An image state outside a dielectric in a pressing field

The image charge is 0.5, so v = 0.125/z. In atomic units H = −½ d²/dz² + V on the continuum z > 0, with a hard wall at 0 and V = −v + 0.0005z. Enclose E, the third level.

Bounds are rounded outwards (lower ones down, upper ones up), and coefficients so as to lower each tangent and raise the parabola; even an exact value may get a small safety margin. Gaps and percentages come from the printed numbers.

Since V ≥ −0.125/z, the Coulomb level with two nodes, n = 3, gives E ≥ −0.125²/(2·3²) = −1/1152. V is convex in 1/z, so it lies above its tangent at z = 23, 0.02299 − 0.3896/z. Hence E ≥ 0.02299 − 0.3896²/(2·3²) ≥ 0.01455. V is concave in z², so it lies below the parabola 0.00419 + 0.000007991z² that touches at z = 37. Its frequency is ω = √0.000015982, so E ≤ 0.00419 + 5.5ω ≤ 0.02618.

Some values, each from the unrounded v:
z | V | tangent | parabola
1 | −0.125 | −0.367 | 0.00420
3 | −0.0402 | −0.107 | 0.00426
8 | −0.0116 | −0.0257 | 0.00470
20 | 0.00375 | 0.00351 | 0.00739
30 | 0.0108 | 0.0100 | 0.0114
50 | 0.0225 | 0.0152 | 0.0242
80 | 0.0384 | 0.0181 | 0.0553
200 | 0.0994 | 0.0210 | 0.324

Temple's E ≥ ⟨H⟩ − variance/(ρ − ⟨H⟩) needs a floor ρ under all but three levels. The tangent at z = 29, with n = 4, gives 0.02899 − 0.5456²/(2·4²) ≥ 0.01968, which is below E. Counting nodes in a staircase below V gives ρ = 0.02824.

Lehmann's and Ritz's bounds from z (1 + (α − 0.125)z)exp(−αz), with a geometric sequence of α chosen afresh in each row. The moments (uncertified) are Ritz's, and the variance is that of the mixture with the highest Temple bound. Gaps are relative to the last ⟨v⟩.
functions | first α | ratio | ⟨z⟩ | ⟨v⟩ | variance | lower | upper | gap/⟨v⟩ | seconds, given the α
3 | 0.11 | 1.2 | 41.7 | 0.00568 | 2.1e-5 | 0.0190 | 0.0230 | 0.60 | 0.03
4 | 0.08 | 1.2 | 37.3 | 0.00653 | 1.4e-5 | 0.0200 | 0.0221 | 0.31 | 0.04
5 | 0.1 | 1.2 | 34.1 | 0.00660 | 3.4e-6 | 0.02103 | 0.02141 | 0.057 | 0.04
7 | 0.09 | 1.2 | 33.0 | 0.00670 | 7.7e-7 | 0.021219 | 0.021277 | 0.0086 | 0.05
10 | 0.1 | 1.2 | 32.8 | 0.00672 | 1.6e-7 | 0.0212565 | 0.0212613 | 7.1e-4 | 0.07
14 | 0.09 | 1.2 | 32.8 | 0.00672 | 3.6e-9 | 0.02125956 | 0.02125985 | 4.3e-5 | 0.09
19 | 0.05 | 1.2 | 32.8 | 0.00672 | 2.6e-10 | 0.021259766 | 0.021259799 | 4.9e-6 | 0.1

So 0.021259766 ≤ E ≤ 0.021259799. Half of the variance comes from z < 45 with three functions, and from z < 86 with 19. Relative to ⟨v⟩, the earlier lower bounds fall short of the best upper one by 329% (Coulomb) and 99.8% (tangent).

Varying the pressing field:
the pressing field | tangent | parabola | lower | upper
0.000175 | 0.00604 | 0.012292 | 0.0091345 | 0.0091348
0.00035 | 0.01092 | 0.02032 | 0.0160881 | 0.0160885
0.0005 | 0.01455 | 0.02618 | 0.0212597 | 0.0212598
0.0007 | 0.01893 | 0.03321 | 0.0274928 | 0.0274932
0.0014 | 0.032 | 0.05393 | 0.0460544 | 0.0460550